Is there a complete gap above band 2 of a rectangular lattice with plane group pg?

An atom in the infinite continuum has H = −∇² + V with

V = −0.6 cos x + 0.6 sin x sin y + 0.4 sin 2y.

The coordinates are the phases bᵢ·r of the cell's reciprocal basis, so ∇² = ∂x² + 0.5∂y², with energies in units of ħ²b₁²/2m. Reciprocal vectors G = (h, j) have integer entries, and |G|² = h² + 0.5j². Bound Δ = min E₃(k) − max E₂(k), over the whole Brillouin zone of the primitive cell.

Bounds are rounded outwards (lower ones down, upper ones up), and squared distances are rounded up. Percentages and bounds on Δ come from the printed numbers, unless marked “before rounding” or “by slope”.

Term by term V ≥ −(0.6×1 + 0.6×1 + 0.4×1) = −1.6, and subdividing the cell proves V ≥ v = −1.16. Treated as separate oscillators (uncertified), the wells give Δ ≈ 1.1.

well at (in units of π) | per primitive cell | V | curvatures κ | quanta √(2κ) | lowest level
(0.21, 1.70) | 2 | −1.15 | 0.631, 1.06 | 1.12, 1.46 | 0.14

Symmetry and time reversal leave 1/4 of the zone, a quadrilateral with corners Γ = (0, 0), Y = (0, 1/2), X = (1/2, 0) and S = (1/2, 1/2), where |k|² ≤ 3/8. Plane waves up to a cutoff give upper bounds. On the rest H(k) ≥ d(G) = (|G| − |k|max)² − 1.16. If every d exceeds 0.9, subtracting Σ V|G⟩⟨G|V/(d − 0.9) over them (Schur) gives a lower matrix, whose levels below 0.9 are lower bounds at every k. Where a coarse search puts the edges, the two matrices give:

G² up to | waves | least d | E₂ at X | E₃ at X
2 | 11 | (√3 − 0.612)² − 1.16 ≈ 0.1 | ≤ 0.143, no lower bound | ≤ 0.466, no lower bound
5.5 | 27 | (√6 − 0.612)² − 1.16 ≈ 2.2 | [0.078, 0.094] | [0.4266, 0.4293]
11 | 51 | (√12 − 0.612)² − 1.16 ≈ 7.0 | [0.088892, 0.088930] | [0.428242, 0.428260]

With 51 waves, the symmetry points and corners show that Δ ≤ 0.429 − 0.088 = 0.341:

k | levels for V = 0 | lower bands, roughly | E₂ | E₃
Γ | 0, 1/2 (×2) | −0.25 | [0.059, 0.060] | [0.457, 0.458]
Y | 1/8 (×2), 9/8 (×6) | −0.14 | [−0.140, −0.139] | [0.828, 0.829]
X | 1/4 (×2), 3/4 (×4) | −0.18 | [0.088, 0.089] | [0.428, 0.429]
S | 3/8 (×4) | −0.08 | [−0.082, −0.081] | [0.548, 0.549]

In between, use that H(k) − |k|² is affine in k. Cut the domain into six cells and freeze the two lowest states of each centre. Their top Ritz value is at least E₂ and convex in k, so the corners prove E₂ ≤ 0.142:

corners | top Ritz value there
Γ, Y, (1/4, 1/4) | 0.138, −0.108, 0.022
Γ, (1/4, 0), (1/4, 1/4) | 0.095, 0.098, 0.043
(1/4, 0), X, (1/4, 1/4) | 0.098, 0.142, 0.052
(1/4, 1/4), Y, S | 0.012, −0.086, 0.004
(1/4, 1/4), X, (1/2, 1/4) | 0.054, 0.141, 0.042
(1/4, 1/4), (1/2, 1/4), S | 0.040, 0.040, −0.054

For E₃, cut the domain afresh, and in each cell add to the lower matrix a large multiple of the projector on the centre's two lowest states. That has rank two, so the least eigenvalue μ is still at most E₃. For any point c, μ − |k − c|² is concave in k, so its least value at the corners bounds the whole cell. With rounded entries this gives E₃ ≥ 0.388:

corners | μ there | c | squared distance to c | least difference
Γ, Y, (1/4, 1/4) | 0.388, 0.804, 0.531 | Γ | 0, 0.125, 0.094 | 0.388
Γ, (1/4, 0), (1/4, 1/4) | 0.443, 0.442, 0.516 | (0.13, 0) | 0.017, 0.015, 0.046 | 0.426
(1/4, 0), X, (1/4, 1/4) | 0.442, 0.398, 0.503 | (0.46, 0) | 0.045, 0.002, 0.076 | 0.396
(1/4, 1/4), Y, S | 0.533, 0.803, 0.471 | (0.46, 0.46) | 0.067, 0.213, 0.003 | 0.466
(1/4, 1/4), X, (1/2, 1/4) | 0.507, 0.399, 0.450 | X | 0.094, 0, 0.032 | 0.399
(1/4, 1/4), (1/2, 1/4), S | 0.519, 0.449, 0.525 | (1/2, 1/4) | 0.063, 0, 0.032 | 0.449

Conversely, E₂ ≥ 0.088892 at X and E₃ ≤ 0.428260 there too, so Δ ≤ 0.339368. The slack is the distance to that, as a share of its size. Now bisect the worst cell repeatedly, each half keeping its parent's bound if that is better. Here the corner values and distances aren't rounded. For comparison, the last column uses only that √(E + 1.16) has slope at most 1 in k, with at least as many cells.

cells | max E₂ ≤ | min E₃ ≥ | Δ ≥ | slack | time | Δ ≥, by slope
2 + 2 | 0.211 | 0.302 | 0.091 | 73% | 21 ms | −1.255
6 + 6 | 0.142 | 0.388 | 0.246 | 28% | 86 ms | −0.487
24 + 24 | 0.0922 | 0.4279 | 0.3357 | 1.1% | 0.3 s | −0.054
100 + 100 | 0.088930 | 0.428242 | 0.339312 | 0.017% | 1.2 s | 0.189

So 0.339312 ≤ Δ ≤ 0.339368, and the gap is complete. Before rounding, the cutoff's uncertainty in the two levels behind the upper bound makes up nearly all of this interval. Discarding the cells whose bounds rule them out puts the maximum within 0.047 of X and the minimum within 0.0096 of X, up to symmetry. The oscillator estimate is about 3.2 times the gap.

The same proof at other depths gives:

V scaled by | max E₂ | min E₃ | Δ
0.25 | [0.476, 0.477] | [0.411, 0.414] | [−0.066, −0.062]
0.5 | [0.366, 0.367] | [0.446, 0.447] | [0.079, 0.081]
0.75 | [0.236, 0.237] | [0.457, 0.460] | [0.220, 0.224]
1 | [0.088892, 0.088930] | [0.428242, 0.428260] | [0.339312, 0.339368]

The gap opens between 0.25 and 0.5 times this depth.